Two unequal rooms joined by two doors

The hard box 0 < x < 8, 0 < y < 8 has a thin hard wall at x = 5, open for 0 < y < 4 and 5 < y < 6. Bound the lowest levels of the continuum −∇².

Bounds, including those on the lowest level's shift, are rounded outwards (lower ones down, upper ones up). Gaps, percentages and the shift come from the printed numbers.

Without the wall, the first levels are π²/32 = 0.3084 and 5π²/64 = 0.7711. With the doors shut, the first is 89π²/1600 = 0.548997. At energy E, the mode sin qy with q = mπ/8 has κ = √(q² − E), and with unit value at the wall and zero at both ends, its slope drops there by D = κ(coth 5κ + coth 3κ).

Weinstein's method lowers the levels by relaxing ψ = 0 on the wall to the single condition ∫gψ dy = 0. Take g = 12 on (4, 4.25), 4 on (4.25, 4.75), 7 on (4.75, 5), 5 on (6, 6.25) and 1 on (6.25, 8), so that G = ∫g sin qy dy = [12 cos(4q) − 8 cos(17q/4) + 3 cos(19q/4) − 7 cos(5q) + 5 cos(6q) − 4 cos(25q/4) − cos(8q)]/q. At E = 0.457:

m | κ | D | G | G²/D ≤
1 | 0.550261i | −1.3817 | 8.0178 | −46.52
2 | 0.3998 | 0.8944 | −4.429 | 21.94
3 | 0.9648 | 1.936 | −3.243 | 5.44
4 | 1.4179 | 2.836 | 2.198 | 1.71
5 | 1.8435 | 3.687 | 4.054 | 4.46
6 | 2.257 | 4.514 | −3.603 | 2.88
7 | 2.6645 | 5.329 | −2.638 | 1.31
8 | 3.068 | 6.136 | 3.945 | 2.54
9 | 3.469 | 6.938 | 1.001 | 0.15
10 | 3.8684 | 7.737 | −3.537 | 1.62

The later terms add at most 4.39, for a total of at most −0.08. A negative total means that the constraint removes the one level below E, so λ₁ ≥ 0.457. From above, let ψ solve −∇²ψ = Eψ in each room. Across the doors it is piecewise linear, with 0 at the ends and 6 at 2, 5 at 3.5 and 1 at 5.5. Its transform is F = [11/3 sin(2q) + 28/3 sin(7q/2) − 10 sin(4q) − 2 sin(5q) + 4 sin(11q/2) − 2 sin(6q)]/q². At E = 0.469:

m | κ | D | F | F²D ≤
1 | 0.56106i | −1.668 | 11.741 | −229.9
2 | 0.384513 | 0.8709 | 11.278 | 110.8
3 | 0.9586 | 1.9234 | 3.5765 | 24.7
4 | 1.4136 | 2.828 | −2.339 | 15.5
5 | 1.840 | 3.680 | −2.374 | 20.8
6 | 2.2545 | 4.509 | 1.063 | 5.1
7 | 2.662 | 5.324 | 0.976 | 5.1
8 | 3.066 | 6.132 | −1.351 | 11.2
9 | 3.4673 | 6.935 | −0.526 | 2.0
10 | 3.867 | 7.734 | 0.934 | 6.8

The later terms add at most 24.0, for a total of at most −3.9. This has the sign of ∫|∇ψ|² − Eψ², so λ₁ ≤ 0.469. With several functions of each kind the sums become matrices, whose negative eigenvalues count the levels. The first row below starts afresh, with a constant g on each piece of wall and a single hat function in each door, and later rows subdivide these, most finely near the wall's tips.

functions g, ψ | λ₁ | λ₂ | λ₃ | λ₄ | λ₁'s gap/shift | time
2, 2 | 0.451 to 0.486 | 0.795 to 0.832 | 1.026 to 1.071 | 1.375 to 1.430 | 39% | 0.1 s
8, 6 | 0.4575 to 0.4648 | 0.8054 to 0.8151 | 1.043 to 1.052 | 1.406 to 1.424 | 8.2% | 0.2 s
15, 14 | 0.4594 to 0.4611 | 0.8068 to 0.8086 | 1.045 to 1.048 | 1.409 to 1.413 | 1.9% | 0.2 s
32, 31 | 0.46004 to 0.46021 | 0.8072 to 0.8075 | 1.046 to 1.047 | 1.410 to 1.411 | 0.19% | 0.4 s

The shift of λ₁ from the shut room is 0.08878 to 0.08896, and the table divides by the first. That is 37% of what removing the wall would give, with 63% of it open.